Temple and Schur bounds for Fe₄ as a sulfide-bridged cubane

Sites 1, 2 are Fe²⁺ (s = 2); sites 3, 4 are Fe³⁺ (s = 5/2). H = Σ J Sᵢ·Sⱼ over 6 bonds (model values, cm⁻¹):
J = 250 on 1–3, 1–4, 2–3, 3–4
J = 200 on 2–4
J = 130 on 1–2
Bound E(S), the lowest energy of total spin S, and find the ground state's spin.

Bounds are rounded outwards (lower ones down, upper ones up), and the squared elements w and the terms of Schur's sum are rounded up. Errors and differences come from the printed numbers.

With S(…) summing spins, H is H₀ = 130 S₁·S₂ + 200 S(1,2)·S₄ + 250 S(1,2,4)·S₃ plus V = 50 S₁·S₄. If S(1,2) and S(1,2,4) have spins a and b, H₀ has Kambe's levels ε = −35 a(a+1) − 25 b(b+1) + 125 S(S+1) − 2748.75. Also 50 S₁·S₄ ≥ −50×2×(5/2 + 1) = −350.

By Weyl, a sector's nth level is at least its nth ε − 350; ρ is this bound for n = 2. Its first Kambe state has ⟨H⟩ = η ≥ E, where each bond of V adds J × projection factors × the dot product of the groups it joins. V's squared elements w to other states follow from 6j symbols, and only nonzero ones are listed. Temple gives E ≥ η − Σw/(ρ − η) if η < ρ. The Schur complement gives E ≥ L if L < ρ and Σ w/(ε − 350 − L) ≤ η − L.

S = 0, 5 multiplets: (a, b) = (4, 5/2) at ε = −3667.5, (3, 5/2) at −3387.5, (2, 5/2) at −3177.5, (1, 5/2) at −3037.5, …
  η = −3667.5 + 50×(1/2)×(−10) = −3917.5, and ρ = −3737.5.
  To (3, 5/2) at −3387.5: w = 50²×20/7 < 7143
  Temple: E ≥ −3917.5 − 7143/180 ≥ −3957.2.
  Schur: L = −3951 works, as 7143/213.5 ≤ 33.46 ≤ 33.5.

S = 1, 13 multiplets: (a, b) = (4, 7/2) at ε = −3592.5, (4, 5/2) at −3417.5, (3, 7/2) at −3312.5, (4, 3/2) at −3292.5, …
  η = −3592.5 + 50×(1/2)×(−13/2) = −3755, and ρ = −3767.5.
  To (3, 7/2) at −3312.5: w = 50²×495/112 < 11050
  Temple fails, as η ≥ ρ.
  Schur: L = −3823.6 works, as 11050/161.1 ≤ 68.6 ≤ 68.6.

Diagonalization certifies −3936.6761 ≤ E(0) ≤ −3936.6760. Errors from that upper end, relative to η − E ≈ −3917.5 + 3936.676 = 19.176, with Schur and Ritz keeping the lowest Kambe states exactly:
  Weyl: ≥ −4017.5 (421%)
  Temple: ≥ −3957.2 (107%)
  1 state: ≥ −3951 (75%), ≤ −3917.5 (100%)
  2 states: ≥ −3937.48 (4.2%), ≤ −3935.4 (6.7%)
  3 states: ≥ −3936.712 (0.19%), ≤ −3936.611 (0.34%)
  4 states: ≥ −3936.6782 (0.011%), ≤ −3936.6725 (0.018%)
Second-order perturbation theory, −3917.5 − 7143/280 ≈ −3943.0, is too low by 33% of η − E.

For other spins Weyl gives E(2) ≥ −3667.5 from (4, 9/2), E(3) ≥ −3192.5 from (4, 11/2), E(4) ≥ −2517.5 from (4, 13/2), and no less for the rest. So S = 0 is lowest, by between −3823.6 + 3936.676 = 113.076 and −3755 + 3936.6761 = 181.6761 cm⁻¹.